Local energies for the spin-1/2 XXZ model on a graph of five sites and six bonds

The bonds ⟨ij⟩ are 1–2, 1–3, 2–3, 2–4, 3–4, 4–5. H = Σ J [Δ SᵢᶻSⱼᶻ − SᵢˣSⱼˣ − SᵢʸSⱼʸ], in the sector whose total Sᶻ is N below its maximum. Enclose the lowest eigenvalue E₀ for
  (a) N = 2; J = 8 on 1–2, 1–3, 2–3 and 4 elsewhere; Δ = 1
  (b) N = 2; J = 4; Δ = 3
  (c) N = 2; J = 8 on 2–3 and 4 elsewhere; Δ = 1

Bounds are rounded outwards (lower ones down, upper ones up). Percentages come from the rounded numbers as printed.

(a) No off-diagonal element is positive, so by Perron–Frobenius some ground state is nonnegative and has every symmetry. Up to the site permutation (2 3), the amplitudes (with their weights) are ψ₁ on ↓↓↑↑↑ (2), ψ₂ on ↓↑↑↓↑ (1), ψ₃ on ↓↑↑↑↓ (1), ψ₄ on ↑↓↓↑↑ (1), ψ₅ on ↑↓↑↓↑ (2), ψ₆ on ↑↓↑↑↓ (2), ψ₇ on ↑↑↑↓↓ (1). The weight w counts the configurations that share an amplitude. H is symmetric for the squared norm Σ wψ², and ⟨H⟩ = Σ wψ(Hψ)/Σ wψ². On the amplitudes, H acts as
  (Hψ)₁ = −5ψ₁ − 2ψ₂ − 4ψ₄
  (Hψ)₂ = −4ψ₁ − 5ψ₂ − 2ψ₃ − 8ψ₅
  (Hψ)₃ = −2ψ₂ − ψ₃ − 8ψ₆
  (Hψ)₄ = −8ψ₁ − 3ψ₄ − 4ψ₅
  (Hψ)₅ = −4ψ₂ − 2ψ₄ − 7ψ₅ − 2ψ₆
  (Hψ)₆ = −4ψ₃ − 2ψ₅ − 7ψ₆ − 2ψ₇
  (Hψ)₇ = −4ψ₆ + 5ψ₇
The row sums are −11, −19, −11, −15, −15, −15, 1, so E₀ ≥ −19 (Gershgorin).

For any positive ψ, the lowest level is a weighted average of the entry-by-entry ratios Hψ/ψ, as the overlap of ψ with that nonnegative ground state shows. So the least ratio is a lower bound (Barta), while ⟨H⟩ is an upper bound. ψ = (3, 6, 3, 4, 5, 3, 1) gives Hψ = (−43, −88, −39, −56, −73, −45, −7), with ratios of about −14.33, −14.67, −13, −14, −14.6, −15, −7. The least gives E₀ ≥ −15, and ⟨H⟩ = (−258 − 528 − 117 − 224 − 730 − 270 − 7)/(18 + 36 + 9 + 16 + 50 + 18 + 1) = −1067/74 ≤ −14.4189.

ψ = (9, 19, 9, 12, 16, 10, 3) gives Hψ = (−131, −277, −127, −172, −232, −144, −25), with ratios of about −14.56, −14.58, −14.11, −14.33, −14.5, −14.4, −8.33. The least gives E₀ ≥ −277/19 ≥ −14.5790, and ⟨H⟩ = (−2358 − 5263 − 1143 − 2064 − 7424 − 2880 − 75)/(162 + 361 + 81 + 144 + 512 + 200 + 9) ≤ −14.4363.

ψ = (29, 61, 27, 38, 51, 30, 7) gives Hψ = (−419, −883, −389, −550, −737, −434, −85), with ratios of about −14.45, −14.48, −14.41, −14.47, −14.45, −14.47, −12.14. The least gives E₀ ≥ −883/61 ≥ −14.4755, and ⟨H⟩ = (−24302 − 53863 − 10503 − 20900 − 75174 − 26040 − 595)/(1682 + 3721 + 729 + 1444 + 5202 + 1800 + 49) ≤ −14.4511.

Hence −14.4755 ≤ E₀ ≤ −14.4511, a gap of 0.26% of the trial energy's depth below the best unsymmetrized configuration (at −5). Numerically (uncertified) E₀ ≈ −14.4522, so the lower bound has 95% of the slack.

(b) Now
  (Hψ)₁ = −2ψ₁ − 2ψ₂ − 2ψ₄
  (Hψ)₂ = −4ψ₁ − 12ψ₂ − 2ψ₃ − 4ψ₅
  (Hψ)₃ = −2ψ₂ − 4ψ₆
  (Hψ)₄ = −4ψ₁ − 6ψ₄ − 4ψ₅
  (Hψ)₅ = −2ψ₂ − 2ψ₄ − 8ψ₅ − 2ψ₆
  (Hψ)₆ = −2ψ₃ − 2ψ₅ − 8ψ₆ − 2ψ₇
  (Hψ)₇ = −4ψ₆ + 6ψ₇
The row sums are −6, −22, −6, −14, −14, −14, 2, so E₀ ≥ −22.

ψ = (1, 4, 1, 2, 2, 1, 1) gives Hψ = (−14, −62, −12, −24, −30, −16, 2), with ratios −14, −15.5, −12, −12, −15, −16, 2. The least gives E₀ ≥ −16, and ⟨H⟩ = (−28 − 248 − 12 − 48 − 120 − 32 + 2)/(2 + 16 + 1 + 4 + 8 + 2 + 1) = −243/17 ≤ −14.2941.

ψ = (3, 14, 3, 4, 6, 3, 1) gives Hψ = (−42, −210, −40, −60, −90, −44, −6), with ratios of about −14, −15, −13.33, −15, −15, −14.67, −6. The least gives E₀ ≥ −15, and ⟨H⟩ = (−252 − 2940 − 120 − 240 − 1080 − 264 − 6)/(18 + 196 + 9 + 16 + 72 + 18 + 1) = −817/55 ≤ −14.8545.

ψ = (18, 90, 17, 26, 39, 18, 4) gives Hψ = (−268, −1342, −252, −384, −580, −264, −48), with ratios of about −14.89, −14.91, −14.82, −14.77, −14.87, −14.67, −12. The least gives E₀ ≥ −671/45 ≥ −14.9112, and ⟨H⟩ = (−9648 − 120780 − 4284 − 9984 − 45240 − 9504 − 192)/(648 + 8100 + 289 + 676 + 3042 + 648 + 16) ≤ −14.8768.

Hence −14.9112 ≤ E₀ ≤ −14.8768, a gap of 1.2% of the trial energy's depth below the best unsymmetrized configuration (at −12). Numerically E₀ ≈ −14.8782, so the lower bound has 96% of the slack.

(c) Now
  (Hψ)₁ = −5ψ₁ − 2ψ₂ − 2ψ₄
  (Hψ)₂ = −4ψ₁ − 3ψ₂ − 2ψ₃ − 4ψ₅
  (Hψ)₃ = −2ψ₂ + ψ₃ − 4ψ₆
  (Hψ)₄ = −4ψ₁ − ψ₄ − 4ψ₅
  (Hψ)₅ = −2ψ₂ − 2ψ₄ − 7ψ₅ − 2ψ₆
  (Hψ)₆ = −2ψ₃ − 2ψ₅ − 7ψ₆ − 2ψ₇
  (Hψ)₇ = −4ψ₆ + 3ψ₇
The row sums are −9, −13, −5, −9, −13, −13, −1, so E₀ ≥ −13.

ψ = (3, 5, 3, 4, 6, 5, 2) gives Hψ = (−33, −57, −27, −40, −70, −57, −14), with ratios of about −11, −11.4, −9, −10, −11.67, −11.4, −7. The least gives E₀ ≥ −35/3 ≥ −11.6667, and ⟨H⟩ = (−198 − 285 − 81 − 160 − 840 − 570 − 28)/(18 + 25 + 9 + 16 + 72 + 50 + 4) = −1081/97 ≤ −11.1443.

ψ = (7, 13, 6, 9, 16, 12, 4) gives Hψ = (−79, −143, −68, −101, −180, −136, −36), with ratios of about −11.29, −11, −11.33, −11.22, −11.25, −11.33, −9. The least gives E₀ ≥ −34/3 ≥ −11.3334, and ⟨H⟩ = (−1106 − 1859 − 408 − 909 − 5760 − 3264 − 144)/(98 + 169 + 36 + 81 + 512 + 288 + 16) = −269/24 ≤ −11.2083.

ψ = (38, 69, 33, 49, 87, 66, 19) gives Hψ = (−426, −773, −369, −549, −977, −740, −207), with ratios of about −11.21, −11.20, −11.18, −11.20, −11.23, −11.21, −10.89. The least gives E₀ ≥ −977/87 ≥ −11.2299, and ⟨H⟩ = (−32376 − 53337 − 12177 − 26901 − 169998 − 97680 − 3933)/(2888 + 4761 + 1089 + 2401 + 15138 + 8712 + 361) ≤ −11.2136.

Hence −11.2299 ≤ E₀ ≤ −11.2136, a gap of 0.20% of the trial energy's depth below the best unsymmetrized configuration (at −3). Numerically E₀ ≈ −11.2137, so the lower bound has over 99% of the slack.